When does the finite-range well (1 − r⁶)² first bind in two dimensions, |m| = 1? Pointwise and averaged bounds

Take H = −∇² − g v(r) (ħ = 1, mass ½) in the continuum in two dimensions, with v(r) = (1 − r⁶)² for r < 1 and v = 0 beyond. Bound states with |m| = 1 appear at g = g₁, g₂, …. Write the radial function at zero energy as r f, and bound g₁ by iterating from f₀ = 1 − r²/2. Compare the start 1 − r⁴/3, and the case of |m| = 2.

Bounds are rounded outwards (lower ones down, upper ones up), and Temple's parameter ρ is rounded down. Errors and gaps come from the printed numbers.

Let h = Gf be the bounded solution of −h″ − 3h′/r = v f on r ≤ 1 with h′(1) = −2h(1), which joins on to the radial function 1/r outside. G has a positive kernel and eigenvalues 1/gⱼ, so g₁ lies between the extremes of f/Gf for any positive f (Collatz–Wielandt). Put fₙ₊₁ = Gfₙ.

v f₀ = 1 − r²/2 − 2r⁶ + r⁸ + r¹² − r¹⁴/2
f₁ = 297/2240 − r²/8 + r⁴/48 + r⁸/40 − r¹⁰/120 − r¹⁴/224 + r¹⁶/576
f₀/f₁ has its minimum 1/(297/2240) = 2240/297 ≈ 7.5421 at r = 0, and has its maximum (1/2)/(61/1440) = 720/61 ≈ 11.803 at r = 1. Indeed f₀ − (2240/297)f₁ = r²(2367 − 840r² − 1008r⁶ + 336r⁸ + 180r¹² − 70r¹⁴)/5346 ≥ 0. Then f₂, f₃ and f₄ are found in the same way, but not written out.

G is symmetric, so aᵢ₊ⱼ = ∫₀¹ r³ v fᵢ fⱼ dr depends only on i + j, and each aₖ/aₖ₊₁ is a Rayleigh quotient above g₁.
a₀ = 1/4 − 1/6 + 1/32 − 1/5 + 1/6 − 1/28 + 1/16 − 1/18 + 1/80 = 131/2016 ≈ 0.06498016
a₁ ≈ 0.0069153189, a₀/a₁ ≈ 9.396553
a₂ ≈ 0.00074437229, a₁/a₂ ≈ 9.290135
a₃ ≈ 0.000080285572, a₂/a₃ ≈ 9.271557
a₄ ≈ 8.6626593×10⁻⁶, a₃/a₄ ≈ 9.268005

Temple's inequality needs a number ρ ≤ g₂. Here Tr G = ∫₀¹ r v dr/2 = 9/56 ≈ 0.16071, so g₁ ≤ a₁/a₂ ≤ 9.291 gives g₂ ≥ 1/(9/56 − 1/9.291) ≥ 18.8. With ρ = 18.8, g₁ ≥ (ρaₖ₊₁ − aₖ)/(ρaₖ₊₂ − aₖ₊₁) if the numerator is positive, and k = 0 gives about 0.0650278/0.00707888. The row for fₙ gives the extremes of fₙ₋₁/fₙ, and then Temple's lower and Rayleigh's upper bound from the unrounded moments up to a₂ₙ, each pair with its relative gap.

iterate | least ratio | greatest | gap/g₁ | Temple | Rayleigh | gap/g₁
f₁ | 7.54 | 11.81 | 46% | 9.186 | 9.291 | 1.1%
f₂ | 8.81 | 9.54 | 7.9% | 9.2645 | 9.26801 | 0.038%
f₃ | 9.16 | 9.313 | 1.7% | 9.26702 | 9.267165 | 0.0016%
f₄ | 9.244 | 9.2757 | 0.34% | 9.2671256 | 9.2671311 | 0.000059%

A validated node count gives 9.26712967 < g₁ < 9.26712968, and g₂ ≈ 46.06. Measured from the middle of that interval, the last step divided the least ratio's error by 4.6 and Rayleigh's by 25. Knowing g₂ ≥ 46 would raise Temple's bound at f₂ to 9.267109, and cut its error from 0.028% to 0.00022%.

Starting instead from f₀ = 1 − r⁴/3:
v f₀ = 1 − r⁴/3 − 2r⁶ + 2r¹⁰/3 + r¹² − r¹⁶/3
f₁ = 229/1512 − r²/8 + r⁶/144 + r⁸/40 − r¹²/252 − r¹⁴/224 + r¹⁸/1080
f₀/f₁ has its minimum 1/(229/1512) = 1512/229 ≈ 6.6026 at r = 0, and has its maximum (2/3)/(57/1120) = 2240/171 ≈ 13.099 at r = 1. Indeed f₀ − (1512/229)f₁ = r²(11340 − 4580r² − 630r⁴ − 2268r⁶ + 360r¹⁰ + 405r¹² − 84r¹⁶)/13740 ≥ 0.
v f₁ = 229/1512 − r²/8 − 895r⁶/3024 + 11r⁸/40 + 101r¹²/756 − 201r¹⁴/1120 + 239r¹⁸/15120 + 19r²⁰/560 − 11r²⁴/1890 − r²⁶/224 + r³⁰/1080
f₂ = 90423/5125120 − 229r²/12096 + r⁴/192 + 179r⁸/48384 − 11r¹⁰/4800 − 101r¹⁴/169344 + 67r¹⁶/107520 − 239r²⁰/6652800 − 19r²²/295680 + 11r²⁶/1375920 + r²⁸/188160 − r³²/1175040
f₁/f₂ has its minimum (229/1512)/(90423/5125120) = 20958080/2441421 ≈ 8.5844 at r = 0, and has its maximum (57/1120)/(37061/7037184) = 1790712/185305 ≈ 9.6636 at r = 1.
a₀ = 1/4 − 1/12 − 1/5 + 1/108 + 2/21 + 1/16 − 1/81 − 1/30 + 1/216 = 4201/45360 ≈ 0.09261464
a₁ ≈ 0.0096888125, a₀/a₁ ≈ 9.558926
a₂ ≈ 0.0010396909, a₁/a₂ ≈ 9.318936
So a₁/a₂ gives g₁ ≤ 9.319, an error of 0.56% instead of 0.26%, and f₁/f₂ lies between 8.58 and 9.67, a gap of 12% instead of 7.9%.

For |m| = 2, the radial function is r²f, −h″ − 5h′/r = v f with h′(1) = −4h(1), and aᵢ₊ⱼ = ∫₀¹ r⁵ v fᵢ fⱼ dr. From f₀ = 1 − 2r²/3:
v f₀ = 1 − 2r²/3 − 2r⁶ + 4r⁸/3 + r¹² − 2r¹⁴/3
f₁ = 69/1120 − r²/12 + r⁴/48 + r⁸/48 − r¹⁰/105 − r¹⁴/252 + r¹⁶/480
f₀/f₁ has its minimum 1/(69/1120) = 1120/69 ≈ 16.232 at r = 0, and has its maximum (1/3)/(43/5040) = 1680/43 ≈ 39.070 at r = 1. Indeed f₀ − (1120/69)f₁ = r²(426 − 210r² − 210r⁶ + 96r⁸ + 40r¹² − 21r¹⁴)/621 ≥ 0.
v f₁ = 69/1120 − r²/12 + r⁴/48 − 69r⁶/560 + 3r⁸/16 − 43r¹⁰/840 + 69r¹²/1120 − 65r¹⁴/504 + 47r¹⁶/1120 + 29r²⁰/1008 − 23r²²/1680 − r²⁶/252 + r²⁸/480
f₂ = 184123/62092800 − 23r²/4480 + r⁴/384 − r⁶/2880 + 23r⁸/17920 − 3r¹⁰/2240 + 43r¹²/161280 − 23r¹⁴/94080 + 13r¹⁶/32256 − 47r¹⁸/443520 − 29r²²/576576 + 23r²⁴/1128960 + r²⁸/225792 − r³⁰/489600
f₁/f₂ has its minimum (69/1120)/(184123/62092800) = 3825360/184123 ≈ 20.776 at r = 0, and has its maximum (43/5040)/(148277/457416960) = 11707696/444831 ≈ 26.319 at r = 1.
a₀ = 1/6 − 1/6 + 2/45 − 1/6 + 4/21 − 1/18 + 1/18 − 1/15 + 2/99 = 151/6930 ≈ 0.02178932
a₁ ≈ 0.0008590045, a₀/a₁ ≈ 25.36578
a₂ ≈ 0.00003511994, a₁/a₂ ≈ 24.45917
a₃ ≈ 1.449830×10⁻⁶, a₂/a₃ ≈ 24.22349
a₄ ≈ 6.002366×10⁻⁸, a₃/a₄ ≈ 24.15431
Tr G² = 97/49280 ≈ 0.0019683 and g₁ ≤ a₁/a₂ ≤ 24.46 allow ρ = 58. Temple's quotient at f₂ is about 0.0000489702/(2.03154×10⁻⁶), so the moments give 24.104 ≤ g₁ ≤ 24.155, while f₁/f₂ lies between 20.7 and 26.4. These gaps are 0.21% and 24% of the node count's g₁ ≈ 24.12.